A stack of six layers of electrons and holes

Fermions with the Coulomb interaction fill parallel planes, each with density 1/(πr_s²) and a neutralizing background in that plane, with no tunnelling. In Hartree units, we bound the ground-state energy per particle, ε, for d = 10, 20 and 50.

Layer | Height z | Charge | r_s | Flavours | Principal masses
1 | 0 | −1 | 20 | 6 | 0.5, 4.5
2 | d | 1 | 15 | 4 | 1
3 | 3d | 1 | 15 | 1 | 2
4 | 5d | −1 | 30 | 1 | 0.5, 2.5
5 | 6d | −1 | 40 | 6 | 1
6 | 7d | 1 | 30 | 2 | 5

Bounds on ε are rounded outwards (lower ones down, upper ones up). Gaps and the trial's gain come from the printed numbers.

A layer with ν flavours has kinetic energy at least t = 1/(ν m r_s²), and its Fermi sea has the exchange energy −8/(3π√ν r_s), with m the masses' geometric mean and exchange reduced by the ellipse. From above, each layer is independently a sea, a polarized sea or a crystal (a polarized determinant of Gaussians on a triangular lattice). Let x be its share of the particles.

Layer | Share x | t | Exchange | Best state | Kinetic | Potential
1 | 36/205 | 0.000278 | −0.0161 | crystal | 0.00556 | −0.04970
2 | 64/205 | 0.00111 | −0.0283 | crystal | 0.00890 | −0.06627
3 | 64/205 | 0.00222 | −0.0566 | crystal | 0.00615 | −0.06852
4 | 16/205 | 0.000994 | −0.0272 | crystal | 0.00316 | −0.03377
5 | 9/205 | 0.000104 | −0.00866 | crystal | 0.00205 | −0.02602
6 | 16/205 | 0.000111 | −0.0200 | crystal | 0.00117 | −0.03555
So Σxt = 0.00118 and ε ≤ −0.0512.

From below (Onsager, Lieb–Narnhofer), smear each charge of layer i, and its background, over a ball of radius Rᵢ, and let zᵢⱼ be the layers' distances. By Newton's theorem that can only lower repulsion, and leaves attraction alone if Rᵢ + Rⱼ ≤ zᵢⱼ. The smeared energy is positive, once the self-energies 3x/(5R) are added. A sheet's potential is −2πn|z|, so unsmearing the backgrounds costs xᵢ⟨|zᵢⱼ + h − h′| − zᵢⱼ⟩/r_s,j² for each ordered pair of layers, h and h′ being heights in their balls. Within a layer that's 18xR/(35r_s²). For hollow shells 3/5 and 18/35 become 1/2 and 2/3.

d = 10 | 1 | 2 | 3 | 4 | 5 | 6
R | 4.4 | 5.6 | 11.8 | 8.2 | 4.3 | 5.7
R/r_s | 0.22 | 0.37 | 0.79 | 0.27 | 0.11 | 0.19
self-energy | 0.02395 | 0.03345 | 0.01587 | 0.00571 | 0.00613 | 0.00822
own background | 0.00099 | 0.00400 | 0.00842 | 0.00037 | 0.00006 | 0.00025
Opposite charges about touch for 1–2 (4.4 + 5.6 ≤ 10), 3–4 (11.8 + 8.2 ≤ 20) and 5–6 (4.3 + 5.7 ≤ 10). The overlap 4–5 costs less than 0.00001. So ε ≥ 0.00118 − 0.09333 − 0.01409 − 0.00001, which certifies −0.1063.

d = 20 | 1 | 2 | 3 | 4 | 5 | 6
R | 9.4 | 10.6 | 15.9 | 24.1 | 8.8 | 11.2
R/r_s | 0.47 | 0.71 | 1.1 | 0.80 | 0.22 | 0.37
self-energy | 0.01121 | 0.01767 | 0.01178 | 0.00194 | 0.00299 | 0.00418
own background | 0.00212 | 0.00756 | 0.01135 | 0.00107 | 0.00012 | 0.00050
Opposite charges about touch for 1–2 (9.4 + 10.6 ≤ 20), 3–4 (15.9 + 24.1 ≤ 40) and 5–6 (8.8 + 11.2 ≤ 20). The overlap 4–5 (24.1 + 8.8 > 20) costs 0.00002. So ε ≥ 0.00118 − 0.04977 − 0.02272 − 0.00002, which certifies −0.0714.

d = 50 | 1 | 2 | 3 | 4 | 5 | 6
R | 21.6 | 16.2 | 16.2 | 32.4 | 24.7 | 25.3
R/r_s | 1.1 | 1.1 | 1.1 | 1.1 | 0.62 | 0.84
self-energy | 0.00488 | 0.01156 | 0.01156 | 0.00145 | 0.00107 | 0.00185
own background | 0.00488 | 0.01156 | 0.01156 | 0.00145 | 0.00035 | 0.00113
Opposite charges about touch for 5–6 (24.7 + 25.3 ≤ 50). The overlap 4–5 costs less than 0.00001. So ε ≥ 0.00118 − 0.03237 − 0.03093 − 0.00001, which certifies −0.0622.

ε ≥ | d = 10 | d = 20 | d = 50
equal shells | −0.1103 (R = 5) | −0.0716 (R = 10) | −0.0663 (R = 14.8)
unequal shells | −0.0948 | −0.0693 | −0.0644
unequal balls | −0.1063 | −0.0714 | −0.0622
best gap/0.0524, the trial's gain over Σxt | 83% | 35% | 21%